Weighted clusters for the spin-1 Heisenberg model on a six-coordinated tetragonal net, J = (1, 0.3)

Spins 1 sit on an infinite six-coordinated tetragonal net. Its 3D cell has four sites (A1 to A4), and A3(0,0,−1) is A3 shifted by (0,0,−1) cells. Each cell's twelve bonds form two symmetry classes:
class 1, J₁ = 1: A1–A3(0,0,−1), A1–A3(0,0,2), A2–A4(1,0,1), A2–A4(1,0,−2) (making chains)
class 2, J₂ = 0.3: A1–A2, A1–A2(−1,0,0), A1–A4, A1–A4(0,−1,0), A2–A3, A2–A3(0,1,0), A3–A4(0,−1,−1), A3–A4(1,−1,−1) (making a connected net)
H = Σ J Sᵢ·Sⱼ counts each bond once, with ħ = 1. Bound the ground-state energy per site, e.

Bounds are rounded outwards (lower ones down, upper ones up). Gaps and percentages come from the printed numbers.

Let c₁, c₂ be the means of ⟨S·S⟩ over each class. Then e = c₁ + 0.6 c₂. Adding angular momenta shows 2c₁ + c₂ ≥ −4 on a three-arm star (A1, A2, A3(0,0,−1), A3(0,0,2)) and 2c₁ + 2c₂ ≥ −5 on a four-arm star (A1, A2, A4, A3(0,0,−1), A3(0,0,2)). Multiplying by 0.4 and 0.1 and summing gives e ≥ −2.1000.

Any state bounds e from above. These repeat a unit along the given cell vectors, perhaps with commuting or disjoint gates on top, so that interval arithmetic can evaluate them on the infinite lattice.
optimized unit | repeated by | e ≤
twelve unentangled spins | (1,0,0) (0,1,0) (0,0,3) | −1.5196
twelve spins with 36 commuting gates exp(−iθSᶻSᶻ), one a bond, in local axes | (1,0,0) (0,1,0) (0,0,3) | −1.7271
three 8-site clusters | (1,1,0) (1,−1,0) (0,0,3) | −1.6246
three 8-site clusters joined by twelve 2-site gates | (1,1,0) (1,−1,0) (0,0,3) | −1.7278

For Anderson's cluster bound, spread one cell's total couplings, 4 for c₁ and 2.4 for c₂, over the matching terms in a cluster, to make an operator W. Averaged over its symmetry copies, ⟨W⟩ = 4e in the ground state, so e ≥ λ/4 for its lowest eigenvalue λ. The weights can be tuned, and other terms added with weights that cancel over equivalent places, since neither changes that average. These are six of 47 clusters tried with tuned weights, each the best trade-off of bound and simplicity in its size range, except V, picked as a weaker contrast:
I, a class-2 bond with two of its ten neighbours: A1, A2, A3, A4(1,0,1)
II, A1 with four of its six neighbours: A1, A2, A4(0,−1,0), A3(0,0,−1), A3(0,0,2)
III, A1 with its six neighbours: A1, A2, A4(0,−1,0), A4, A2(−1,0,0), A3(0,0,−1), A3(0,0,2)
IV, a class-2 bond with six of its ten neighbours: A1, A2, A3, A3(0,1,0), A4, A3(0,0,−1), A3(0,0,2), A2(−1,0,0)
V, a class-1 bond with six of its ten neighbours: A1, A3(0,0,−1), A2, A2(0,0,−1), A4(0,−1,0), A4(0,−1,−2), A2(−1,0,0), A2(0,−1,−1)
VI, A1 with its six neighbours and two further sites: A1, A2, A4(0,−1,0), A4, A2(−1,0,0), A3(0,0,−1), A3(0,0,2), A3, A3(0,0,1)

The table has certified lower bounds on e, with the number of free weights in brackets. The gap is from a row's best bound to the best trial state's energy, relative to that energy's magnitude, 1.7278.
cluster | sites | bonds by class | equal weights | tuned weights | added pair terms | added four-site terms | gap | seconds
I | 4 | 1+2 | −2.3222 | −2.3222 (1) | −2.3222 (2) | none free | 34% | <0.1
II | 5 | 2+2 | −2.0243 | none free | none free | none free | 17% | <0.1
III | 7 | 2+4 | −1.9671 | −1.9671 (1) | −1.9671 (2) | none free | 14% | 0.1
IV | 8 | 2+5 | −2.0975 | −1.9861 (5) | −1.9771 (22) | −1.9771 (31) | 14% | 4
V | 8 | 1+6 | −2.2827 | −2.2827 (2) | −2.2827 (4) | none free | 32% | 0.4
VI | 9 | 2+6 | −2.1070 | −1.9671 (2) | −1.9252 (8) | not run | 11% | 3
On VI, tuned weights close 37% of the gap from −2.1070 and added pair terms 11%. The 7 sites of III beat the 8 of V by 0.3156.

Number the sites of III from 1 to 7. Equal weights put 2 for c₁ on 1–6, 1–7; 0.6 for c₂ on 1–2, 1–3, 1–4, 1–5. For total Sᶻ = 3, 4, 5, 6, 7, W's lowest levels are −7.8682, −7.8682, −7.8682, −1.5424, 6.4000, and no other sector goes below the least of them. Interval Cholesky factorization proves W ≥ −7.8682, so e ≥ −1.9671.

The best lower bound is the table's entry for VI with added pair terms, whose certificate isn't printed. So −1.9252 ≤ e ≤ −1.7278, which is 0.2082 to 0.4056 below the unentangled state's −1.5196. Diagonalizing 8 sites with periods (1,0,1) (0,1,1) (0,0,2) gives an uncertified −1.5000, which the upper bound rules out for the infinite lattice.
uncertified mean | optimum of cluster VI | best trial state | difference × coefficient in e
c₁ | −1.3988 | −1.2836 | 0.1152
c₂ | −0.8773 | −0.7404 | 0.0821
The last column adds up to 0.1973, which differs from cluster VI's gap of 0.1974 owing to rounding.

Retuning cluster III, without added terms, at other values of J₂ gives these bounds, beside its uncertified means:
J₂ | e ≥ | c₁ | c₂
−0.3 | −1.9692 | −1.44 | 0.88
−0.1 | −1.6392 | −1.49 | 0.75
0.1 | −1.6239 | −1.48 | −0.72
0.5 | −2.3742 | −1.31 | −1.06
0.7 | −2.8123 | −1.24 | −1.12
1.1 | −3.7344 | −1.15 | −1.18
Used as a trial state at another J₂, the original ground state has energy e + (2c₂)(J₂ − 0.3), which can't be below that row's bound. Since e ≤ −1.7278, J₂ = 1.1 gives c₂ ≥ (−3.7344 + 1.7278)/1.6 ≥ −1.255 and J₂ = 0.1 gives c₂ ≤ (−1.6239 + 1.7278)/(−0.4) ≤ −0.259.